Anticommuting sets for an Ising–XXZ model on a graph of six sites and ten bonds

Each site has a spin ½ with Pauli matrices X, Y, Z, and a string is a product of these. Enclose the lowest eigenvalue E₀ of
  (a) H = 3Z₁Z₂ + 3Z₁Z₃ + 3Z₁Z₄ + 3Z₂Z₅ + 3Z₂Z₆ + 3Z₃Z₄ + 3Z₃Z₅ + 3Z₃Z₆ + 3Z₄Z₅ + 3Z₄Z₆ + 4X₁X₄ + 4Y₁Y₄ + 4X₃X₅ + 4Y₃Y₅
  (b) H = Z₁Z₂ + Z₁Z₃ + Z₁Z₄ + Z₂Z₅ + Z₂Z₆ + Z₃Z₄ + Z₃Z₅ + Z₃Z₆ + Z₄Z₅ + Z₄Z₆ + X₄X₅ + Y₄Y₅ + X₁X₂ + Y₁Y₂

Bounds are rounded outwards (lower ones down, upper ones up). Percentages come from the rounded numbers as printed.

(a) Giving each term its own lowest eigenvalue, E₀ ≥ −46. These terms anticommute:
  Z₁Z₂ with X₁X₄, Y₁Y₄
  Z₁Z₃ with X₁X₄, Y₁Y₄, X₃X₅, Y₃Y₅
  Z₂Z₅ with X₃X₅, Y₃Y₅
  Z₃Z₄ with X₁X₄, Y₁Y₄, X₃X₅, Y₃Y₅
  Z₃Z₆ with X₃X₅, Y₃Y₅
  Z₄Z₅ with X₁X₄, Y₁Y₄, X₃X₅, Y₃Y₅
  Z₄Z₆ with X₁X₄, Y₁Y₄
A sum Σ aP of mutually anticommuting strings squares to Σ a², so it is at least −√(Σ a²). Splitting the terms into such groups,
  4X₁X₄ + 3Z₃Z₄ ≥ −√(16 + 9) = −5
  4Y₁Y₄ + 3Z₄Z₅ ≥ −√(16 + 9) = −5
  4X₃X₅ + 3Z₃Z₆ ≥ −√(16 + 9) = −5
  3Z₂Z₅ + 4Y₃Y₅ ≥ −√(9 + 16) = −5
  3Z₁Z₂ + 3Z₁Z₃ + 3Z₁Z₄ + 3Z₃Z₅ + 3Z₂Z₆ + 3Z₄Z₆ ≥ −18 (term by term)
and E₀ ≥ −38.

Putting a = ⟨P⟩ gives Σ⟨P⟩² ≤ 1 on any such set. These inequalities can be added with weights, even where the sets overlap. The weighted sets
  4 × {Z₁Z₂, X₁X₄}
  3 × {Z₁Z₃, X₁X₄}
  3 × {Z₁Z₄}
  3 × {Z₃Z₄, Y₁Y₄}
  1 × {Z₁Z₃, X₃X₅}
  1 × {Z₃Z₄, X₃X₅}
  4 × {Z₂Z₅, X₃X₅}
  3 × {Z₃Z₅}
  1 × {Z₄Z₅, X₃X₅}
  3 × {Z₄Z₅, Y₃Y₅}
  3 × {Z₂Z₆}
  4 × {Z₃Z₆, Y₃Y₅}
  4 × {Z₄Z₆, Y₁Y₄}
add up to 4⟨Z₁Z₂⟩² + 4⟨Z₁Z₃⟩² + 3⟨Z₁Z₄⟩² + 4⟨Z₂Z₅⟩² + 3⟨Z₂Z₆⟩² + 4⟨Z₃Z₄⟩² + 3⟨Z₃Z₅⟩² + 4⟨Z₃Z₆⟩² + 4⟨Z₄Z₅⟩² + 4⟨Z₄Z₆⟩² + 7⟨X₁X₄⟩² + 7⟨Y₁Y₄⟩² + 7⟨X₃X₅⟩² + 7⟨Y₃Y₅⟩² ≤ 37. By Cauchy–Schwarz, with each squared coupling divided by its coefficient in that sum,
  ⟨H⟩² ≤ 37·(9/4 + 9/4 + 9/3 + 9/4 + 9/3 + 9/4 + 9/3 + 9/4 + 9/4 + 9/4 + 16/7 + 16/7 + 16/7 + 16/7) = 35113/28,
so E₀ ≥ −35.4124.

For an upper bound, take these blocks side by side (unnormalized, with Z = 1 on ↑):
  5|↑↓↓⟩ − 2|↓↓↑⟩ on sites 1, 2 and 4, with ⟨Z₁⟩ = 21/29, ⟨Z₂⟩ = ⟨Z₁Z₄⟩ = −1, ⟨Z₄⟩ = ⟨Z₁Z₂⟩ = −21/29, ⟨X₁X₄⟩ = ⟨Y₁Y₄⟩ = −20/29
  2|↑↓↑⟩ − 5|↓↑↑⟩ on sites 3, 5 and 6, with ⟨Z₃⟩ = ⟨Z₃Z₆⟩ = −21/29, ⟨Z₅⟩ = 21/29, ⟨Z₆⟩ = 1, ⟨X₃X₅⟩ = ⟨Y₃Y₅⟩ = −20/29, ⟨Z₃Z₅⟩ = −1
A term's mean is the product of its parts' means in the blocks. This gives ⟨H⟩ = 3·(−21/29) + 3·(21/29)·(−21/29) + 3·(−1) + 3·(−1)·(21/29) + 3·(−1) + 3·(−21/29)·(−21/29) + 3·(−1) + 3·(−21/29) + 3·(−21/29)·(21/29) + 3·(−21/29) + 4·(−20/29) + 4·(−20/29) + 4·(−20/29) + 4·(−20/29) ≤ −30.2972.

Hence −35.4124 ≤ E₀ ≤ −30.2972, a gap of 17% of the trial energy's depth below the spectrum's mean (at 0). Numerically (uncertified) E₀ ≈ −30.3558, so the lower bound has 99% of the slack.

(b) Term by term, E₀ ≥ −14. These terms anticommute:
  Z₁Z₃ with X₁X₂, Y₁Y₂
  Z₁Z₄ with X₄X₅, Y₄Y₅, X₁X₂, Y₁Y₂
  Z₂Z₅ with X₄X₅, Y₄Y₅, X₁X₂, Y₁Y₂
  Z₂Z₆ with X₁X₂, Y₁Y₂
  Z₃Z₄ with X₄X₅, Y₄Y₅
  Z₃Z₅ with X₄X₅, Y₄Y₅
  Z₄Z₆ with X₄X₅, Y₄Y₅
Grouping the terms,
  X₁X₂ + Z₁Z₃ ≥ −√(1 + 1) = −√2
  Y₁Y₂ + Z₁Z₄ ≥ −√(1 + 1) = −√2
  X₄X₅ + Z₄Z₆ ≥ −√(1 + 1) = −√2
  Z₃Z₅ + Y₄Y₅ ≥ −√(1 + 1) = −√2
  Z₁Z₂ + Z₃Z₄ + Z₂Z₅ + Z₄Z₅ + Z₂Z₆ + Z₃Z₆ ≥ −6 (term by term)
and E₀ ≥ −6 − 4√2 ≥ −11.6569.

The weighted sets
  3 × {Z₁Z₂}
  1 × {Z₁Z₃, X₁X₂}
  2 × {Z₁Z₃, Y₁Y₂}
  1 × {Z₁Z₄, X₁X₂}
  2 × {Z₁Z₄, X₄X₅}
  3 × {Z₃Z₄, X₄X₅}
  3 × {Z₂Z₅, Y₁Y₂}
  1 × {Z₃Z₅, X₄X₅}
  3 × {Z₄Z₅}
  2 × {Z₃Z₅, Y₄Y₅}
  3 × {Z₂Z₆, X₁X₂}
  3 × {Z₃Z₆}
  3 × {Z₄Z₆, Y₄Y₅}
add up to 3⟨Z₁Z₂⟩² + 3⟨Z₁Z₃⟩² + 3⟨Z₁Z₄⟩² + 3⟨Z₂Z₅⟩² + 3⟨Z₂Z₆⟩² + 3⟨Z₃Z₄⟩² + 3⟨Z₃Z₅⟩² + 3⟨Z₃Z₆⟩² + 3⟨Z₄Z₅⟩² + 3⟨Z₄Z₆⟩² + 6⟨X₄X₅⟩² + 5⟨Y₄Y₅⟩² + 5⟨X₁X₂⟩² + 5⟨Y₁Y₂⟩² ≤ 30. By Cauchy–Schwarz,
  ⟨H⟩² ≤ 30·(1/3 + 1/3 + 1/3 + 1/3 + 1/3 + 1/3 + 1/3 + 1/3 + 1/3 + 1/3 + 1/6 + 1/5 + 1/5 + 1/5) = 123,
so E₀ ≥ −√123 ≥ −11.0906.

For an upper bound, take these blocks side by side:
  |↑↓↓⟩ − 4|↓↑↓⟩ on sites 1, 2 and 6, with ⟨Z₁⟩ = ⟨Z₂Z₆⟩ = −15/17, ⟨Z₂⟩ = 15/17, ⟨Z₆⟩ = ⟨Z₁Z₂⟩ = −1, ⟨X₁X₂⟩ = ⟨Y₁Y₂⟩ = −8/17
  3|↑↑↓⟩ − |↑↓↑⟩ on sites 3, 4 and 5, with ⟨Z₃⟩ = 1, ⟨Z₄⟩ = ⟨Z₃Z₄⟩ = 4/5, ⟨Z₅⟩ = ⟨Z₃Z₅⟩ = −4/5, ⟨X₄X₅⟩ = ⟨Y₄Y₅⟩ = −3/5, ⟨Z₄Z₅⟩ = −1
This gives ⟨H⟩ = −1 − 15/17 + (−15/17)·(4/5) + (15/17)·(−4/5) − 15/17 + 4/5 − 4/5 − 1 − 1 + (4/5)·(−1) − 3/5 − 3/5 − 8/17 − 8/17 = −155/17 ≤ −9.1176.

Hence −11.0906 ≤ E₀ ≤ −9.1176, a gap of 22% of the trial energy's depth below the spectrum's mean (at 0). Numerically E₀ ≈ −9.1567, so the lower bound has 98% of the slack.